A quantum dot of 20 unit cubes in three layers

Layer 1:
A · · · ·
B · · · ·
C D E F G
H I · · ·

Layer 2:
J · · · ·
K L · · ·
M N O · ·
P Q · · ·

Layer 3:
· · · · ·
· · · · ·
· R · · ·
S T · · ·

Layers are stacked along z, with x to the right and y up the page. Bound the lowest eigenvalue λ of the continuum −∇² in the union of A to T, with ψ = 0 on its surface. Is the seven-point finite-difference eigenvalue a bound here?

Bounds are rounded outwards (lower ones down, upper ones up). Gaps come from the printed bounds.

Enlarging the dot lowers λ, so the enclosing 5×4×3 box gives λ ≥ π²(1/25 + 1/16 + 1/9) ≥ 2.108. The ball of the same volume 20, with a radius just under 1.6839, lies lower too (Faber–Krahn), so λ ≥ π²/1.6839² ≥ 3.480. Along a wall-to-wall chord of length ℓ, the kinetic energy is at least π²/ℓ² per unit probability. Summed over the axis-parallel chords through a point, 1/ℓ² is 1/9 + 1/9 + 1/9 = 1/3 in N; 1/25 + 1/16 + 1/4 = 141/400 in C; 1/25 + 1/9 + 1/4 = 361/900 in D; 1/16 + 1/9 + 1/4 = 61/144 in H, M and P; 1/9 + 1/9 + 1/4 = 17/36 in Q; 1/16 + 1/4 + 1/4 = 9/16 in K; and no less in A, B, E, F, G, I, J, L, O, R, S and T. So λ ≥ π²/3 ≥ 3.289.

A plane section, which costs at least its own lowest level (certified separately), can replace two of the chords. Each cube then pays for its section and for the chord normal to it.

normal | sections and their lower bounds | a cheapest cube | λ ≥
x | ABCHJKMPS 3.04; DILNQRT 3.26; EO 12.33; F, G 19.73 | C: 3.04 + π²/25 | 3.43
y | CDEFGMNOR 3.21; HIPQST 3.56; BKL 9.58; AJ 12.33 | C: 3.21 + π²/16 | 3.82
z | JKLMNOPQ 3.21; ABCDEFGHI 4.47; RST 9.58 | N: 3.21 + π²/9 | 4.30

The inscribed 2×2×2 box CDHIMNPQ gives λ ≤ 3π²/4 ≤ 7.403. A better trial state mixes the normalized ground states of four boxes, each extended by zero: u₁ on CDHIMNPQ (2×2×2, level 7.403), u₂ on CDEMNO (3×1×2, level 13.44), u₃ on DINQRT (1×2×3, level 13.44) and u₄ on KLMNPQ (2×3×1, level 13.44). Where they overlap, (∫uᵢuⱼ, ∫∇uᵢ·∇uⱼ) is (0.486, 2.94) for u₁u₂, u₁u₃ and u₁u₄; (0.348, 1.63) for u₂u₃, u₂u₄ and u₃u₄. These are rounded to the safe side, and ψ = 20u₁ + 3u₂ + 3u₃ + 3u₄ has ∫ψ² ≥ 620.752 and ∫|∇ψ|² ≤ 4470.5, so λ ≤ 7.202.

Hersch's method gives each shared face its own number p, and adds p∫ψ² over that face to the energy on one side and −p∫ψ² on the other, which changes nothing in total. Each cube then separates into intervals with these Robin coefficients at their ends (∞ at walls), and λ is at least the lowest cube's level. The table gives each interval's two coefficients and its ground state, with rounded constants and coordinates measured within the cube, and adds up the exact levels, each rounded down.

cube | x ends: ground state | y | z | level ≥
A | (∞, ∞): sin(πx) | (−2, ∞): sinh(1.92(1−y)) | (∞, −1.1): sinh(0.553z) | 9.86 − 3.67 − 0.31 = 5.88
B | (∞, ∞): sin(πx) | (−2, 2): exp(−2y) | (∞, −1): z | 9.86 − 4.00 = 5.86
C | (∞, 0.2): sin(1.69x) | (0.3, 2): sin(1.25(1−y) + 0.56) | (∞, −0.5): sin(1.17z) | 2.85 + 1.55 + 1.35 = 5.75
D | (−0.2, 2.2): sin(0.955(1−x) + 0.41) | (0.6, ∞): sin(1.88(1−y)) | (∞, −0.5): sin(1.17z) | 0.91 + 3.53 + 1.35 = 5.79
E | (−2.2, 3.7): sinh(2.19(1−x) + 0.68) | (∞, ∞): sin(πy) | (∞, −0.7): sin(0.921z) | −4.78 + 9.86 + 0.84 = 5.92
F | (−3.7, 3.7): exp(−3.7x) | (∞, ∞): sin(πy) | (∞, ∞): sin(πz) | −13.69 + 9.86 + 9.86 = 6.03
G | (−3.7, ∞): sinh(3.70(1−x)) | (∞, ∞): sin(πy) | (∞, ∞): sin(πz) | −13.66 + 9.86 + 9.86 = 6.06
H | (∞, −0.2): sin(1.43x) | (∞, −0.3): sin(1.35y) | (∞, −0.2): sin(1.43z) | 2.05 + 1.82 + 2.05 = 5.92
I | (0.2, ∞): sin(1.69(1−x)) | (∞, −0.6): sin(1.05y) | (∞, −0.3): sin(1.35z) | 2.85 + 1.10 + 1.82 = 5.77
J | (∞, ∞): sin(πx) | (−2.9, ∞): sinh(2.88(1−y)) | (1.1, ∞): sin(2.06(1−z)) | 9.86 − 8.31 + 4.24 = 5.79
K | (∞, 0.4): sin(1.79x) | (−1.3, 2.9): sinh(1.21(1−y) + 0.44) | (1, ∞): sin(2.03(1−z)) | 3.20 − 1.46 + 4.11 = 5.85
L | (−0.4, ∞): sin(1.26(1−x)) | (−2.4, ∞): sinh(2.36(1−y)) | (∞, ∞): sin(πz) | 1.59 − 5.56 + 9.86 = 5.89
M | (∞, −0.4): sin(1.26x) | (−0.1, 1.3): cos(0.868y + 0.11) | (0.5, ∞): sin(1.84(1−z)) | 1.59 + 0.75 + 3.37 = 5.71
N | (0.4, 2.8): sin(1.39(1−x) + 0.46) | (0.5, 2.4): sin(1.39(1−y) + 0.53) | (0.5, 2.5): sin(1.40(1−z) + 0.51) | 1.93 + 1.93 + 1.96 = 5.82
O | (−2.8, ∞): sinh(2.78(1−x)) | (∞, ∞): sin(πy) | (0.7, ∞): sin(1.92(1−z)) | −7.72 + 9.86 + 3.68 = 5.82
P | (∞, −0.4): sin(1.26x) | (∞, 0.1): sin(1.63y) | (0.2, 2.1): sin(1.21(1−z) + 0.52) | 1.59 + 2.66 + 1.46 = 5.71
Q | (0.4, ∞): sin(1.79(1−x)) | (∞, −0.5): sin(1.17y) | (0.3, 1.3): cos(1.12z − 0.26) | 3.20 + 1.35 + 1.25 = 5.80
R | (∞, ∞): sin(πx) | (−0.2, ∞): sin(1.43(1−y)) | (−2.5, ∞): sinh(2.46(1−z)) | 9.86 + 2.05 − 6.08 = 5.83
S | (∞, −1): x | (∞, ∞): sin(πy) | (−2.1, ∞): sinh(2.03(1−z)) | 9.86 − 4.12 = 5.74
T | (1, ∞): sin(2.03(1−x)) | (∞, 0.2): sin(1.69y) | (−1.3, ∞): sinh(0.978(1−z)) | 4.11 + 2.85 − 0.96 = 6.00

Hence λ ≥ 5.71, set by M and P, which beats the planes' 4.30. Subdividing tightens this. Each row below uses the optimal p on its grid for the lower bound, and Rayleigh–Ritz with piecewise triquadratic functions for the upper one. Graded parts grow as 1:3:5 from both ends.

parts per side | numbers p | functions | lower | upper | gap/upper | time
1 | 30 | 63 | 5.80 | 6.45 | 10% | 10 ms
2 equal | 360 | 847 | 5.95 | 6.33 | 6.0% | 70 ms
4 equal | 3360 | 8415 | 6.10 | 6.29 | 3.0% | 0.9 s
4 graded | 3360 | 8415 | 6.15 | 6.28 | 2.1% | 0.8 s
6 graded | 11880 | 30383 | 6.203 | 6.265 | 0.99% | 9.1 s

On a box, the seven-point Laplacian always underestimates λ. On this region it gives, in floating point:

spacing | inner points | eigenvalue | verdict
1/2 | 63 | 6.456 | too high
1/3 | 305 | 6.447 | too high
1/4 | 847 | 6.413 | too high
1/6 | 3311 | 6.365 | too high
1/8 | 8415 | 6.337 | too high

So it is not a lower bound here.